Two-mode Dicke model of 10 qubits with a direct dipole coupling

N = 10 qubits with Pauli matrices X, Y, Z couple to two untruncated modes through q = a + a†, q′ = b + b† and y = ΣXᵢ/√N. In units of a's quantum,
H = a†a + 4b†b + 0.5ΣZᵢ + 0.4qy + 0.4q′y + 0.1y².
Enclose the ground energy E over all spin sectors, and ⟨q²⟩.

Bounds are rounded outwards (lower ones down, upper ones up), and product states' energies are rounded up. Gaps come from the printed numbers.

With |A|² = A†A, a†a = |a − a†|²/4 + q²/4 − 1/2, so the commuting coordinates x = (q, q′, y) have the potential xᵀKx/4, with K = [1, 0, 0.8; 0, 4, 0.8; 0.8, 0.8, 0.4]. The qubits' splitting is Δ = 1. If their total spin were an oscillator (Holstein–Primakoff), the squared frequencies would be the eigenvalues of diag(1, 4, 1)(K + diag(0, 0, 1)), so z³ − 18.4z² + 36.6z − 9.6 = 0 and z ≈ 0.310, 1.92, 16.2. The unrounded roots estimate E as (Σ√z − 6)/2 − 5 ≈ −5.01872. A product state with ⟨X⟩ = 0, and each mode in its best Gaussian state, gives E ≤ −4.90000. Ritz's method on 19470 permutation-symmetric states about it gives E ≤ −5.01834, a gain of C ≈ 0.118.

From below, subtract |A|²/4 for one operator A on each mode and each qubit, as if the ground state were a Gaussian in x.
For a: A = (a − a†) + 0.91q − 0.01q′ + 0.41y. Its commutator leaves (0.91 − 1)/2 = −0.045.
For b: A = 2(b − b†) − 0.03q + 1.99q′ + 0.32y. Its commutator leaves (3.98 − 4)/2 = −0.01.
For a qubit: A = −icY + 1(X − y/√10) + (0.41q + 0.16q′ + 1.06y)/√10. Its own X has the weight 1 + (1.06 − 1)/10 = 1.006, so c = 1/1.006 ≈ 0.994036 makes the commutator supply 0.5Z. In the sum over the group, Σ(X − y/√N)² = N − y² and its cross terms cancel, so the group costs 10(c² + 1²)/4 ≤ 4.97027.
Let W's rows be the linear forms in x that end each A. What is left of K is
K + diag(0, 0, 1²) − WᵀW = [0.0029, 0.0032, 0.0019; 0.0032, 0.0142, −0.0023; 0.0019, −0.0023, 0.0059].
That is positive semidefinite, with the nonzero pivots 0.0029, 0.011, 0.0028, so E ≥ −0.045 − 0.01 − 4.97027 = −5.02527.

With more digits, and with parts of W left out:
restriction | lower bound | gap/C | time
no x in the modes' A (adiabatic) | −7.408 | 20 | 20 ms
W diagonal | −5.917 | 7.6 | 20 ms
no q or q′ in the qubits' A | −5.111 | 0.79 | 20 ms
no y in the modes' A | −5.178 | 1.4 | 20 ms
no restriction | −5.01902 | 0.0058 | 20 ms
The oscillator estimate lies inside the enclosure.

Re-optimized squares give H + 0.01q² ≥ −5.00593 and H − 0.01q² ≥ −5.03262. Subtracting E ≤ −5.01834 and dividing shows 1.241 ≤ ⟨q²⟩ ≤ 1.428 in the ground state, where a's vacuum has 1.

With one thing changed, and C taken afresh in each row:
change | product state's ⟨X⟩ | its energy | oscillator estimate | E | gap/C
mode–qubit couplings × 0.25 | 0 | −4.900000 | −4.913954 | [−4.913450, −4.913436] | 0.0010
× 0.5 | 0 | −4.900000 | −4.931416 | [−4.931196, −4.931159] | 0.0012
× 0.75 | 0 | −4.90000 | −4.96367 | [−4.96387, −4.96372] | 0.0024
× 1.5 | 0.72 | −5.236 | unstable | [−5.511, −5.408] | 0.60
× 2 | 0.936 | −7.880 | unstable | [−8.052, −7.916] | 3.8
each N × 4 | 0 | −19.90000 | −20.01872 | [−20.01880, −20.01862] | 0.0015
each N × 20 | 0 | −99.900000 | −100.018721 | [−100.018737, −100.018700] | 3.1e-4